How a Zeeman field on C2 polarizes the rest of benzocyclobutadiene

Benzocyclobutadiene, C₈H₆, has the SMILES C1=Cc2ccccc12, whose order numbers its heavy atoms. It is held planar, with these (y, z) in Å and their images under y → −y: C1 (0.68, 2.12), C3 (−0.71, 0.60), C4 (−1.45, −0.55), C5 (−0.69, −1.77). Hydrogens lie on the outer bisectors, with C–H = 1.09 Å. Ĥ is the Coulomb Hamiltonian of 8 π electrons (46 more are frozen) in 8 orbitals: π₁² π₂² π₃² π₄² of Hartree–Fock (RHF) in cc-pVDZ, and the 4 virtual π combinations closest to the STO-3G space. Its rounded integrals define a finite-basis problem, not the continuum one. Energies are in Eh, with totals counted from E(RHF) = −306.358 Eh. The Fock levels are π₁ −0.528 (22% each on C3 and C8), π₂ −0.416 (23% each on C5 and C6), π₃ −0.342 (32% each on C4 and C7), π₄ −0.270, π₅ 0.174 (23% each on C1 and C2), π₆ 0.255 (30% each on C4 and C7), π₇ 0.319 (24% each on C5 and C6) and π₈ 0.495 (20% each on C3 and C8). Percentages are uncertified weights of orbitals on atoms and, below, of vectors in excitations i → a of the RHF determinant (only the largest are listed).

ψ is the lowest of 900 ¹A₁ states (in C₂v), with energy E₀. Let O_b be the π spin S_z on atom b, in Löwdin-orthogonalized projections of the valence STO-3G functions. Adding −εO_a to Ĥ, where a is C2, changes ⟨O_b⟩ by εR_b to first order. Bound R_b, first when b is C6. Bounds are rounded outwards. Widths are taken from the printed bounds; other table entries, intermediate steps and diagnostics use unrounded values.

As an exception, the self-response's ratio to the uncoupled one comes from the printed numbers. Its range is rounded outwards.

R_b = 2⟨f|K⁻¹|g⟩, where K = Ĥ − E₀, and f and g are O_aψ and O_bψ, both triplets. An untimed diagonalization, then verified, supplies ψ and the gap in K ⪰ Δ for each symmetry in which f has a part:
symmetry | states | lowest state | Δ | f consists of | ‖f‖ | ‖g‖ | ⟨f, g⟩
³A₁ | 1168 | 37% π₃ → π₅ | 0.210 | 25% π₂ → π₆ and 20% π₄ → π₆ | 0.0817 | 0.1515 | −0.0006
³B₂ | 1184 | 73% π₄ → π₅ | 0.137 | 19% π₂ → π₅ and 16% π₄ → π₅ | 0.4044 | 0.3717 | 0.0046

For any x and y, with residuals r = f − Kx and s = g − Ky, J = ⟨f, y⟩ + ⟨x, s⟩ is off by ⟨r|K⁻¹|s⟩. As ‖2K⁻¹ − 1/Δ‖ ≤ 1/Δ, R_b lies in 2J + (⟨r, s⟩ ± ‖r‖‖s‖)/Δ, summed over symmetries (Barnsley–Robinson). With x = y = 0 this is (−0.0005691 ± 0.08167×0.1515)/0.210 + (0.004646 ± 0.4044×0.3717)/0.137 ≈ [−1.13, 1.19]. Taking x = f/ω, with f's mean excitation energy ω = 0.414 and 0.222, and y likewise, gives 0.0710 + (−0.0005410 ± 0.02876×0.04998)/0.210 + (0.005508 ± 0.2267×0.1775)/0.137 ≈ [−0.20, 0.41]. Later rows make J stationary in larger spaces: the span of O_cψ over all atoms c, or excitations of the determinant. Widths are relative to the uncertified R_b = 0.169.
x and y | dimension | ms | 2J | centre shift | ± | R_b | relative width | R_a
x = y = 0 | 0 | 10 | 0 | 0.031 | 1.156 | [−1.13, 1.19] | 1370% | [0.00, 2.46]
x ∝ f, y ∝ g | 2 | 13 | 0.071 | 0.038 | 0.301 | [−0.20, 0.41] | 361% | [1.50, 2.27]
span of all O_cψ | 7 | 13 | 0.051 | 0.127 | 0.278 | [−0.11, 0.46] | 337% | [1.53, 2.18]
singles | 16 | 26 | 0.076 | 0.182 | 1.414 | [−1.16, 1.68] | 1680% | [1.15, 4.44]
up to doubles | 172 | 23 | 0.073 | 0.184 | 1.389 | [−1.14, 1.65] | 1650% | [1.19, 4.45]
up to triples | 748 | 28 | 0.161 | 0.044 | 0.251 | [−0.05, 0.46] | 302% | [1.75, 2.31]
up to quadruples | 1604 | 60 | 0.161 | 0.043 | 0.184 | [0.01, 0.39] | 225% | [1.77, 2.20]
up to quintuples | 2180 | 96 | 0.1689 | 0.0007 | 0.0055 | [0.164, 0.176] | 7.1% | [1.8061, 1.8160]

The 7 vectors made from the correlated ψ give an interval 4.9 times narrower than the 172 excitations of the determinant.

For all atoms, beside the uncertified sum over uncoupled RHF orbitals:
b | bonds from C2 | ⟨f, g⟩ | uncoupled | x ∝ f, y ∝ g | span of all O_cψ | up to quintuples | first of all the trial spaces to fix the sign
C2 | 0 | 0.1702 | 0.395 | [1.50, 2.27] | [1.53, 2.18] | [1.8061, 1.8160] | x ∝ f, y ∝ g
C1 | 1 | −0.1568 | −0.355 | [−2.20, −1.43] | [−2.11, −1.45] | [−1.7421, −1.7322] | x ∝ f, y ∝ g
C3 | 1 | −0.0088 | −0.006 | [−0.59, 0.09] | [−0.53, 0.06] | [−0.2214, −0.2118] | up to triples
C4 | 2 | 0.0069 | 0.001 | [−0.07, 0.43] | [−0.01, 0.46] | [0.2110, 0.2205] | up to triples
C8 | 2 | 0.0064 | 0.012 | [−0.04, 0.64] | [0.00, 0.59] | [0.2729, 0.2825] | up to triples
C5 | 3 | −0.0052 | −0.011 | [−0.43, 0.18] | [−0.48, 0.09] | [−0.196, −0.184] | up to quadruples
C7 | 3 | −0.0167 | −0.039 | [−0.54, −0.03] | [−0.57, −0.10] | [−0.3353, −0.3259] | x ∝ f, y ∝ g
C6 | 4 | 0.0041 | 0.002 | [−0.20, 0.41] | [−0.11, 0.46] | [0.164, 0.176] | up to quadruples

The signs provably alternate with the number of bonds. By the best bounds on R_a, the self-response is 4.57 to 4.60 times the uncoupled one.